Casimir bounds for Cr₁₀Ni₄Cu₂ as a 16-site fragment of the triangular lattice

Sites 1, 6, 12, 14 are Ni²⁺ (s = 1); sites 2, 3, 5, 7, 8, 9, 11, 13, 15, 16 are Cr³⁺ (s = 3/2); sites 4, 10 are Cu²⁺ (s = 1/2). H = Σ J Sᵢ·Sⱼ over 25 bonds (model values, cm⁻¹):
J = 60 on 1–4, 10–14
J = 20 on 2–6, 5–6, 6–7, 6–9, 9–12, 11–12, 12–13, 12–15
J = −10 on 4–5, 4–8, 8–10, 10–11
J = 4 on 2–3, 2–7, 3–7, 5–8, 5–9, 8–9, 8–11, 9–11, 13–15, 13–16, 15–16
Bound E₀, the lowest of its 3.4×10⁸ energies, by splitting H into solvable pieces.

Bounds are rounded outwards (lower ones down, upper ones up). Gaps, the slack and its shares come from the printed numbers.

If H is a sum of pieces, E₀ is at least the sum of their lowest eigenvalues. S(A) sums the spins on the sites A, so S(A)² = Σ s(s+1) + 2Σ Sᵢ·Sⱼ. Two such spins of sizes a and b, coupled to c (written a ⊗ b → c), have S(A)·S(B) = [c(c+1) − a(a+1) − b(b+1)]/2. Images are under the 8 symmetries generated by (13 15), (2 7) and (1 14)(2 13)(3 16)(4 10)(5 11)(6 12)(7 15).

Minimizing each bond, E₀ ≥ −2×60×(1/2)×(1 + 1) − 11×4×(3/2)×(3/2 + 1) − 8×20×1×(3/2 + 1) − 4×10×(1/2)×(3/2) = −715. That would need S₉·S(5,6,8,11,12) = −3×3.75 − 2×2.5 = −16.25, below its minimum −11.25.

A star is a site with some of its neighbours. A linear program shares the couplings among stars:
  2 S₉·S(5,6,8,11,12) ≥ −2×(3/2)×(13/2 + 1) = −22.5
  18 S₆·S(2,5,7,9) ≥ −18×1×(6 + 1) = −126; likewise S₁₂·S(9,11,13,15)
  2 S₂·S(3,6,7) ≥ −2×(3/2)×(4 + 1) = −15; likewise S₇·S(2,3,6), S₁₃·S(12,15,16) and S₁₅·S(12,13,16)
  2 S₅·S(6,8,9) ≥ −2×(3/2)×(4 + 1) = −15; likewise S₁₁·S(8,9,12)
  2 S₈·S(5,9,11) ≥ −2×(3/2)×(9/2 + 1) = −16.5
  2 S₃·S(2,7) ≥ −2×(3/2)×(3 + 1) = −12; likewise S₁₆·S(13,15)
  60 S₁·S₄ ≥ −60×(1/2)×(1 + 1) = −60; likewise S₁₀·S₁₄
  −10 S₄·S₅ ≥ −10×(1/2)×(3/2) = −7.5; likewise S₁₀·S₁₁
  −10 S₄·S₈ ≥ −10×(1/2)×(3/2) = −7.5; likewise S₈·S₁₀
Pairs in several pieces get their full J: 2×2 = 4 on 2–3, 2–7, 5–8, 5–9, 8–9; 18 + 2 = 20 on 2–6, 5–6, 6–9 (and pairs equivalent by symmetry). So E₀ ≥ −22.5 − 2×126 − 4×15 − 2×15 − 16.5 − 2×12 − 2×60 − 2×7.5 − 2×7.5 = −555. No weights do better: ⟨Sᵢ·Sⱼ⟩ = −1 on 1–4; −3 on 2–3, 5–8, 5–9; −2 on 2–6; −2.5 on 2–7; 0.75 on 4–5, 4–8; −1.5 on 5–6, 6–9; −2.25 on 8–9 (and images) obeys all such inequalities at this energy. But it makes S(2,3,7)² = 11.25 + 2×(−2×3 − 2.5) = −5.75, below its minimum 0.75.

Adding triangles:
  18 S₆·S(2,5,7,9) ≥ −18×1×(6 + 1) = −126; likewise S₁₂·S(9,11,13,15)
  2 S(2,3,7)² ≥ 2×(1/2)×(3/2) = 1.5; likewise S(13,15,16)²
  S(5,6,9)² ≥ 0; likewise S(9,11,12)²
  S(5,8,9)² ≥ (1/2)×(3/2) = 0.75; likewise S(8,9,11)²
  2 S₆·S(2,7) ≥ −2×1×(3 + 1) = −8; likewise S₁₂·S(13,15)
  2 S₈·S(5,11) ≥ −2×(3/2)×(3 + 1) = −12
  60 S₁·S₄ ≥ −60×(1/2)×(1 + 1) = −60; likewise S₁₀·S₁₄
  −10 S₄·S₅ ≥ −10×(1/2)×(3/2) = −7.5; likewise S₁₀·S₁₁
  −10 S₄·S₈ ≥ −10×(1/2)×(3/2) = −7.5; likewise S₈·S₁₀
Pairs in several pieces get their full J: 18 + 2 = 20 on 2–6, 5–6, 6–9; 2×2 = 4 on 5–8, 5–9, 8–9 (and pairs equivalent by symmetry). Subtract the squares' s(s+1) terms, 2×2 + 22×3.75 = 86.5. So E₀ ≥ −2×126 + 2×1.5 + 2×0.75 − 2×8 − 12 − 2×60 − 2×7.5 − 2×7.5 − 86.5 = −512. Bicliques such as S(2,7)·S(3,6) gain nothing.

S(A)², S(B)² and S(A)·S(B) commute, so mixed pieces are solvable too, bonded or not:
  20 S₆·S(2,5,7,9) + 1.5 S(2,5,7,9)² is least at 1 ⊗ 6 → 5: 20×(−7) + 1.5×42 = −77 [2 images]
  S(5,11)·S(8,9) + 2 S(8,9)² is least at 3 ⊗ 1 → 2: (−4) + 2×2 = 0
  4 S₃·S(2,7) + 0.5 S(2,7)² is least at 3/2 ⊗ 3 → 3/2: 4×(−6) + 0.5×12 = −18 [2 images]
  −10 S₄·S(5,8) + 1.5 S(5,8)² is least at 1/2 ⊗ 1 → 3/2: −10×0.5 + 1.5×2 = −2 [2 images]
  60 S₁·S₄ ≥ −60×(1/2)×(1 + 1) = −60; likewise S₁₀·S₁₄
  −3 S₂·S₅ ≥ −3×(3/2)×(3/2) = −6.75; likewise S₅·S₇, S₁₁·S₁₃ and S₁₁·S₁₅
  −3 S₂·S₉ ≥ −3×(3/2)×(3/2) = −6.75; likewise S₇·S₉, S₉·S₁₃ and S₉·S₁₅
Pairs in several pieces get their full J: 3 − 3 = 0 on 2–5, 2–9; 3 + 1 = 4 on 2–7, 5–8, 5–9 (and pairs equivalent by symmetry). Subtract the squares' s(s+1) terms, 24×3.75 = 90. So E₀ ≥ −2×77 − 2×18 − 2×2 − 2×60 − 4×6.75 − 4×6.75 − 90 = −458.

Any state's mean energy bounds E₀ from above. A collinear state with 2, 4, 5, 7, 9, 10, 11, 13, 15 down frustrates 2–7, 4–8, 5–9, 8–10, 9–11, 13–15 and gives −10×30 − 7×9 − 2×7.5 + 2×7.5 + 4×9 = −327. In a coupled state Sᵢ acts as gᵢS(A) (projection theorem), with g = 1 at first. Joining A to B adds the energy K times the product S(A)·S(B), where K = Σ J gᵢgⱼ over the bonds between them:
  Align S(2,5,7) to 9/2: g = 1/3, inner bonds 4×2.25 = 9.
  Align S(12,16) to 5/2: g = 2/5 for s = 1 and 3/5 for s = 3/2.
  Align S(13,15) to 3: g = 1/2, inner bonds 4×2.25 = 9.
  S₁ with S₄, 1 ⊗ 1/2 → 1/2: product (0.75 − 2 − 0.75)/2 = −1, K = 60, energy −60; g scales by (2 − 1)/0.75 = 4/3 and −1/3.
  S(2,5,7) with S₃, 9/2 ⊗ 3/2 → 3: product (12 − 24.75 − 3.75)/2 = −8.25, K = 2×4×(1/3) = 8/3, energy −22; g scales by (24.75 − 8.25)/12 = 11/8 and −3/8.
  S(1,4) with S₆, 1/2 ⊗ 1 → 3/2: product (3.75 − 0.75 − 2)/2 = 0.5, K = 0, energy 0; g scales by (0.75 + 0.5)/3.75 = 1/3 and 2/3.
  S(2,3,5,7) with S₉, 3 ⊗ 3/2 → 9/2: product (24.75 − 12 − 3.75)/2 = 4.5, K = 4×(11/24) = 11/6, energy 8.25; g scales by (12 + 4.5)/24.75 = 2/3 and 1/3.
  S(1,4,6) with S(2,3,5,7,9), 3/2 ⊗ 9/2 → 3: product (12 − 3.75 − 24.75)/2 = −8.25, K = −10×(−1/9)×(11/36) + 3×20×(11/36)×(2/3) + 20×(1/3)×(2/3) = 2755/162, energy −30305/216; g scales by (3.75 − 8.25)/12 = −3/8 and 11/8.
  S(1…7,9) with S₁₁, 3 ⊗ 3/2 → 9/2: product (24.75 − 12 − 3.75)/2 = 4.5, K = 4×(11/24) = 11/6, energy 8.25; g scales by (12 + 4.5)/24.75 = 2/3 and 1/3.
  S(1…7,9,11) with S₈, 9/2 ⊗ 3/2 → 3: product (12 − 24.75 − 3.75)/2 = −8.25, K = −10×(1/36) + 4×(121/432) + 4×(11/36) + 4×(1/3) = 367/108, energy −4037/144; g scales by (24.75 − 8.25)/12 = 11/8 and −3/8.
  S(1…9,11) with S(13,15), 3 ⊗ 3 → 6: product (42 − 12 − 12)/2 = 9, K = 0, energy 0; g scales by 1/2 and 1/2.
  S₁₀ with S₁₄, 1/2 ⊗ 1 → 1/2: product (0.75 − 0.75 − 2)/2 = −1, K = 60, energy −60; g scales by (0.75 − 1)/0.75 = −1/3 and 4/3.
  S(1…9,11,13,15) with S(10,14), 6 ⊗ 1/2 → 11/2: product (35.75 − 42 − 0.75)/2 = −3.5, K = −10×(−1/3)×(−3/16) − 10×(−1/3)×(11/48) = 5/36, energy −35/72; g scales by (42 − 3.5)/35.75 = 14/13 and −1/13.
  S(1…11,13,14,15) with S(12,16), 11/2 ⊗ 5/2 → 3: product (12 − 35.75 − 8.75)/2 = −16.25, K = 20×(847/3744)×(2/5) + 20×(77/312)×(2/5) + 2×20×(7/26)×(2/5) + 2×4×(7/26)×(3/5) = 21959/2340, energy −21959/144.
So E₀ ≤ 2×9 − 2×60 − 22 + 2×8.25 − 30305/216 − 4037/144 − 35/72 − 21959/144 = −11578/27, with S = 3.

method | certified E₀ | relative gap to −439.97
25 bonds | ≥ −715.00 | 63%
+ 122 stars | ≥ −555.00 | 26%
+ 10 triangles | ≥ −512.00 | 16%
+ 7 bicliques | ≥ −512.00 | 16%
17 pieces as above | ≥ −458.00 | 4.1%
best mixed pieces found on pairs, ≤ 6 connected sites, stars or bicliques (0.9 s) | ≥ −457.32 | 3.9%
SDP, ⟨O†O⟩ ≥ 0 for O linear in the spins (50 moments, <0.1 s) | ≥ −644.28 | 46%
SDP, O quadratic (2270 moments, 7 s) | ≥ −441.12 | 0.26%
collinear | ≤ −327.00 | 26%
coupled | ≤ −428.81 | 2.5%
matrix-product state (80 multiplets kept, S = 3, 5 s) | ≤ −439.97 | 0

Uncertified ⟨Sᵢ·Sⱼ⟩, averaged over images, in the matrix-product state (coupled state in brackets): −1.00 (−1.00) on 1–4, −2.85 (−2.69) on 2–3, −1.74 (−1.72) on 2–6, 2.25 (2.25) on 2–7, 0.35 (0.27) on 4–5, −0.15 (−0.22) on 4–8, −1.72 (−1.64) on 5–6, −2.54 (−2.53) on 5–8, 2.11 (2.06) on 5–9, −1.67 (−1.65) on 6–9, −2.60 (−2.52) on 8–9. The last split's slack, −439.97 + 458 = 18.03, divides among its pieces by how far their means in that state (from unrounded correlations) exceed their minima:
piece | mean | minimum | share with images
−10 S₄·S(5,8) + 1.5 S(5,8)² | 1.6 | −2 | 40%
S(5,11)·S(8,9) + 2 S(8,9)² | 3.7 | 0 | 21%
4 S₃·S(2,7) + 0.5 S(2,7)² | −16.77 | −18 | 14%
−3 S₂·S₉ | −6.24 | −6.75 | 11%
−3 S₂·S₅ | −6.42 | −6.75 | 7%
20 S₆·S(2,5,7,9) + 1.5 S(2,5,7,9)² | −76.66 | −77 | 4%
60 S₁·S₄ | −59.70 | −60 | 3%